Ten quantum particles joined as a tree with seven leaves: bounds from springs

Ten distinguishable particles of mass 1, except that numbers 3 and 4 have mass 10, move in the three-dimensional continuum at zero total momentum. They are bonded along 1–2, 1–3, 1–4, 2–5, 2–7, 2–8, 2–9, 2–10, 5–6, and H = Σpᵢ²/2mᵢ + Σ_bonds v(r), with ħ = 1. Bound the ground-state energy E for v = −1/r and v = r^(3/2).

Bounds are rounded outwards (lower ones down, upper ones up), and the constants in their formulas in the safe direction. Percentages come from the printed numbers.

If the kinetic energy is at least Σap², with each p conjugate to its bond, then E is at least the sum of the lowest levels e(a) of ap² + v. The naive split divides each particle's 1/2m equally among its bonds. Any springs kr²/2 on the bonds give a split that wastes nothing: if their ground state has ⟨r²⟩ = (3/2)D on a bond, then a = kD²/2 and p = Σₗ⟨rₗ·r⟩pₗ/⟨r²⟩ (optimized Hall–Post). In the tables D, a and e are rounded down in turn, and sums count each bond of a row. For k = 1 the normal modes' z = ω² solve (10z − 1)(z − 1)³(10z⁵ − 131z⁴ + 531z³ − 792z² + 330z − 28) = 0, and are 0.100, 0.113, 0.480, 1, 1, 1, 2.47, 2.94, 7.10, so Σω = ΣD ≈ 10.30.
bonds | naive a | D | a
1–2 | 1/6 + 1/12 = 1/4 | 1.065906 | 0.568077
1–3, 1–4 | 1/6 + 1/20 = 13/60 | 0.807190 | 0.325777
2–5 | 1/12 + 1/4 = 1/3 | 1.187303 | 0.704844
2–7, 2–8, 2–9, 2–10 | 1/12 + 1/2 = 7/12 | 1.269292 | 0.805551
5–6 | 1/4 + 1/2 = 3/4 | 1.350343 | 0.911713

For v = −1/r, scaling gives e(a) = −0.25/a. The best springs obey k ∝ 1/D^(3/2), solved by iteration (0.09 s) and rounded.
bond | naive e | e at k = 1 | tuned k | D | a | e
1–2 | −1.0000 | −0.4401 | 0.3 | 1.9068 | 0.5453 | −0.4585
1–3 (×2) | −1.1539 | −0.7674 | 1 | 0.8530 | 0.3638 | −0.6872
2–5 | −0.7500 | −0.3547 | 0.13 | 3.3086 | 0.7115 | −0.3514
2–7 (×4) | −0.4286 | −0.3104 | 0.1 | 3.9240 | 0.7698 | −0.3248
5–6 | −0.3334 | −0.2743 | 0.072 | 4.9283 | 0.8743 | −0.2860
Summing over bonds gives E ≥ −6.1056 (naive), −3.8455 (k = 1) and −3.7695 (tuned k). Parabolas α + 0.232 kr²/2 that touch v lie above it, so envelope theory gives Σα + (3/2)Σω ≤ −5.0220 + 6.9490 × √0.232, and E ≤ −1.6749. A Gaussian with variances sD has ⟨H⟩ ≤ 1.7373/s − 4.7147/√s, so E ≤ −3.1986 at s = 0.543. Write it as exp(−ρ²/4s). Any function of this hyperradius ρ sees at most −0.25738∇² − 23.810/ρ in 27 dimensions, the operator that reproduces those terms, so E ≤ −3.2583. On a tree, a product of two-body ground states has no cross terms, so E ≤ 7 e(1) + 2 e(11/20) ≤ −2.6590.
Thus −3.7695 ≤ E ≤ −3.2583. Relative to the best upper bound, the three splits fall short by 87%, 18% and 16%, and the envelope misses by 49%. Tuning the springs closes 13% of the gap left at k = 1.

For v = r^(3/2), scaling gives e(a) ≥ 2.70809 a^(3/7). The best springs obey k ∝ 1/D^(1/4), solved by iteration (0.1 s) and rounded.
bond | naive e | e at k = 1 | tuned k | D | a | e
1–2 | 1.494 | 2.125245 | 0.93 | 1.102197 | 0.564899 | 2.120141
1–3 (×2) | 1.406 | 1.674613 | 1 | 0.810889 | 0.328770 | 1.681190
2–5 | 1.691 | 2.331095 | 0.9 | 1.253431 | 0.706990 | 2.334134
2–7 (×4) | 2.149 | 2.468409 | 0.88 | 1.351836 | 0.804082 | 2.466479
5–6 | 2.393 | 2.602911 | 0.86 | 1.454162 | 0.909272 | 2.599922
Summing over bonds gives E ≥ 16.986 (naive), 20.282113 (k = 1) and 20.282493 (tuned k). Parabolas α + 1.5 kr²/2 that touch v lie above it, so envelope theory gives Σα + (3/2)Σω ≤ 3.015 + 14.676 × √1.5, and E ≤ 20.990. A Gaussian with variances sD has ⟨H⟩ ≤ 3.66899/s + 22.1641 s^(3/4), so E ≤ 20.300 at s = 0.422. Functions of its hyperradius see at most −0.543555∇² + 1.88419 ρ^(3/2) in 27 dimensions, so E ≤ 20.297. On a tree, a product of two-body ground states has no cross terms, so E ≤ 7 e(1) + 2 e(11/20) ≤ 23.149, as e(1) ≤ 2.7081.
Thus 20.282493 ≤ E ≤ 20.297. Relative to the best upper bound, the three splits fall short by 16%, 0.073% and 0.071%, and the envelope misses by 3.4%. Tuning the springs closes 3% of the gap left at k = 1.